Is there a gap in a chain of 3 species with biased exchange?

Each site of an infinite chain has the states |0⟩, |1⟩, |2⟩, and H = Σhᵢ, where hᵢ acts on 2 consecutive sites as P₁ + P₂ + P₃ + (1/2)P₄, with orthogonal projectors on
P₁: |01⟩ − 4|10⟩
P₂: |02⟩ − 2|20⟩
P₃: |12⟩ − 3|21⟩
P₄: the span of |11⟩, |22⟩
Bound Δ, the infimum of the positive spectrum over all finite defects and domain walls between zero-energy states.

All bounds are rounded outwards (lower ones down, upper ones up). The percentage width comes from the printed bounds, as does the percentage after “at least”, which is rounded down.

The moves conserve the counts N(1) and N(2). Up to period 3, the repeating pattern on which no term acts is 0.

Upper bounds. H maps a finite defect in such patterns only to other shapes and positions of it, and any positive level among these is at least Δ (z is the Bloch phase per step, tried at ±1). A search of hundreds of defects for low levels gave these examples:
- …000 1 000… only hops, in steps of 1. On it 17H = 17 − 4z − 4z⁻¹. At z = 1 this is 9/17.
- …000 2 000… only hops, in steps of 1. On it 5H = 5 − 2z − 2z⁻¹. At z = 1 this is 1/5.

On 3 sites, h₁+h₂ splits the strings on which it acts into connected classes:
001 010 100: [[1,−4,0], [−4,17,−4], [0,−4,16]]/17, eigenvalues 0, 13/17, 21/17
002 020 200: [[1,−2,0], [−2,5,−2], [0,−2,4]]/5, eigenvalues 0, 3/5, 7/5
011 101 110: [[19,−8,0], [−8,34,−8], [0,−8,49]]/34, characteristic polynomial (x − 1)(1156x² − 2312x + 803), eigenvalues (34 − √353)/34, 1, (34 + √353)/34
012 021 102 120 201 210: [[27,−51,−40,0,0,0], [−51,187,0,0,−68,0], [−40,0,194,−68,0,0], [0,0,−68,153,0,−51], [0,−68,0,0,146,−40], [0,0,0,−51,−40,313]]/170, characteristic polynomial x(x − 2)(425x² − 850x + 351)², eigenvalues 0, (85 − √1258)/85 (×2), (85 + √1258)/85 (×2), 2
022 202 220: [[7,−4,0], [−4,10,−4], [0,−4,13]]/10, characteristic polynomial (x − 1)(100x² − 200x + 59), eigenvalues (10 − √41)/10, 1, (10 + √41)/10
111 (and 1 more with this spectrum): 1
112 121 211 (and 1 more with this spectrum): [[6,−3,0], [−3,10,−3], [0,−3,14]]/10, characteristic polynomial (x − 1)(50x² − 100x + 33), eigenvalues (10 − √34)/10, 1, (10 + √34)/10

A short certificate, checked exactly, is M = {h₁,h₂} + ΣᵢΣ_P aᵢ(P) g(P) Pᵢ ≥ 0, where h = Σg(P) P:
projector | g | a₁, a₂ | g − Σa
P₁ | 1 | 0.6, 0.21 | 0.19
P₂ | 1 | 0.42, 0.39 | 0.19
P₃ | 1 | 0.22, 0.59 | 0.19
P₄ | 1/2 | 0.08, 0.23 | 0.19
The anticommutators have total weight 1 at distance 1, as in H², and farther terms commute and have products ≥ 0. So the translates of M add up to at most H² − 0.19H, and Δ ≥ 0.19.

Lower bounds. Let εₘ be the least nonzero level of m consecutive terms with open ends. Terms more than 1 apart commute, so their products are ≥ 0, and ‖h‖ ≤ 1. Squaring the block and adding its translates, as Knabe did, then gives Δ ≥ (mεₘ − 1)/(m − 1). Gosset and Mozgunov's weights j(m + 1 − j) on the terms give (28/27)(ε₆ − 3/28) at m = 6. More flexibly, a semidefinite program makes Σᵢⱼhᵢhⱼ/(m − |i − j|) − γΣhᵢ/m + Y⊗1 − 1⊗Y ≥ 0 on the block, where Y acts on the excited states of m − 1 terms, within each class of strings that they connect. Over all translates Y cancels and only distant products are missing, so H² ≥ γH and Δ ≥ γ.
m | largest matrix | εₘ ≥ | in the class of | Knabe | Gosset–Mozgunov | unknowns in Y | γ | seconds
2 | 6 | 0.3596 | 022 | none | none | 5 | 0.199999 | 0.04
3 | 12 | 0.3014 | 0022 | none | 0.00194 | – | not run | 0.01
4 | 30 | 0.2711 | 00022 | 0.0281 | 0.0846 | – | not run | 0.03
5 | 90 | 0.2532 | 000022 | 0.0665 | 0.120 | – | not run | 0.06
6 | 210 | 0.2415 | 0000022 | 0.0898 | 0.139 | – | not run | 0.2

What mattered at m = 2. Each version of that inequality is limited by a worst block state (uncertified), whose products at distance 0, 1, … add up to about the best γ, in units of its energy. With Y = 0 it has 36, 64% of its energy on successive terms, whereas Y forces equal shares.
version | % of its energy in the leading parts of h | products by distance | γ
Y = 0 | P₄: 75, P₂: 25 | 0.624, −0.503 | 0.121
full | P₂: 100 | 1.000, −0.800 | 0.199999

So 0.199999 ≤ Δ ≤ 1/5, a width of under 0.001% of the upper bound. The level ε₆ exceeds Δ by at least 20%.